Stark shift of isothiazole-3-carbaldehyde at 8 kV/cm

Treat isothiazole-3-carbaldehyde (SMILES O=Cc1ccsn1), with the dihedral N–C–C–O near 180°, as a rigid rotor with principal axes a, b and c, ignoring nuclear spin and any torsion or inversion (whose tunnelling can average away a component of a real dipole). Its calculated dipole (B3LYP/def2-SVPD) is 2.88 D along the a axis and 1.27 D along the b axis. With no angular momentum about the field, a state is a function of the field's direction n = (x, y, z) in the frame (a, b, c). In GHz, with its rounded rotational constants, a coupling of 0.5034 per D·kV/cm and L = −i n×∇ on the unit sphere,

H = 6.87 L_x² + 1.54 L_y² + 1.26 L_z² − 11.6x − 5.1y.

Bound its lowest eigenvalue E, and how well 8 kV/cm orients the dipole. All claims are about this model, not about experiment.

Bounds, including derived ones and any figure marked "at least", are rounded outwards (lower ones down, upper ones up), and the field term's minimum is rounded down. Gaps and percentages come from the printed bounds.

The field term alone gives E ≥ −12.6717. To use the kinetic energy, take Barta's bound E ≥ min Hψ/ψ with ψ = exp(k·n). The linear part of this local energy is (2.8k_x − 11.6)x + (8.13k_y − 5.1)y, when k_z = 0, and the rest is −6.87(n×k)_x² − 1.54(n×k)_y² − 1.26(n×k)_z². Cancelling the linear part, with k ≈ (4.14, 0.627, 0), proves E ≥ −29.2, worse than before. The better choice k = (1.6, 0.4, 0) has

Hψ/ψ ≈ −7.12x − 1.848y − 0.2016x² + 1.6128xy − 3.2256y² − 5.0416z².

Add 5.042(x² + y² + z² − 1), which is zero, and complete the squares:

4.84(x + 0.1666y − 0.7355)² + 1.682(y − 0.1967)² + 0.0004z² − 7.7254.

Done in exact fractions, this gives E ≥ −7.726.

From above, k = (1.94, 0.45, 0) has |⟨n⟩| = coth 2|k| − 1/(2|k|) = 0.749628, with |k| = 1.99151, and energy (0.749628/1.99151)(1.4·1.94² + 4.065·0.45² − 11.6·1.94 − 5.1·0.45). Hence E ≤ −7.041.

For a convergent ladder, keep the spherical harmonics up to J, and within the rest replace the field term by its minimum, about −12.6717. That lowers H and leaves only shell J + 1 coupled; higher shells lie above 1.26(J + 2)(J + 3) − 12.6717. At J = 0 the coupled levels solve E = −11.6²/[3(−9.87 − E)] − 5.1²/[3(−4.54 − E)], the rest of shell 1 lies at −4.26, and the bound is the least of all these.

J | lower | Ritz (upper) | gap/|E| | time
0 | −14 | 0 | 198% | 6 ms
1 | −9.6 | −5.8 | 54% | 5 ms
2 | −7.22 | −6.94 | 4.0% | 7 ms
3 | −7.0727 | −7.0637 | 0.13% | 6 ms
4 | −7.06967 | −7.06949 | 0.0025% | 7 ms
5 | −7.0696235 | −7.0696218 | 2.4×10⁻⁵% | 9 ms
6 | −7.0696232 | −7.0696231 | 1.4×10⁻⁶% | 10 ms

So the exponentials miss E by 9.3% from below and 0.40% from above, and the ladder passes them at J = 2 and J = 3. Second-order perturbation theory, −(11.6²/2.8 + 5.1²/8.13)/3 = −17.1, is too low by at least 10. Harmonic libration about the field, with quanta 5.651 and 7.804, gives half their sum less 12.6717, or −5.944, too high by at least 1.1. Taken alone, the dipole along a gives [−6.6290, −6.6289] and the dipole along b gives [−0.99051, −0.99050]; their sum is too low by at least 0.54.

E is concave in the field, and its slope against the relative field is −√(11.6² + 5.1²)⟨cos⟩, for the angle between dipole and field. At 7.92 and 8.08 kV/cm it is at least −6.97624 and −7.16318, against at most −7.06962 midway. So (−6.97624 + 7.06962)/0.01 ≤ √(11.6² + 5.1²)⟨cos⟩ ≤ (−7.06962 + 7.16318)/0.01, and for isothiazole-3-carbaldehyde ⟨cos⟩ lies in [0.7369, 0.7384]. The last Ritz state has ⟨n⟩ = (0.73, 0.172, 0), uncertified, for a dipole along (0.915, 0.402, 0). The next eigenvalue of this H, 2.8 above E without a field, lies in [1.549032, 1.549034] by the last row's matrices, which is 8.61865 to 8.61866 above it.

Gaps and ratios use the printed bounds unless stated. Intermediate decimals and uncertified values are each rounded from full precision. The comparisons with E use the table's best bounds, which are tighter than the worked exponentials'.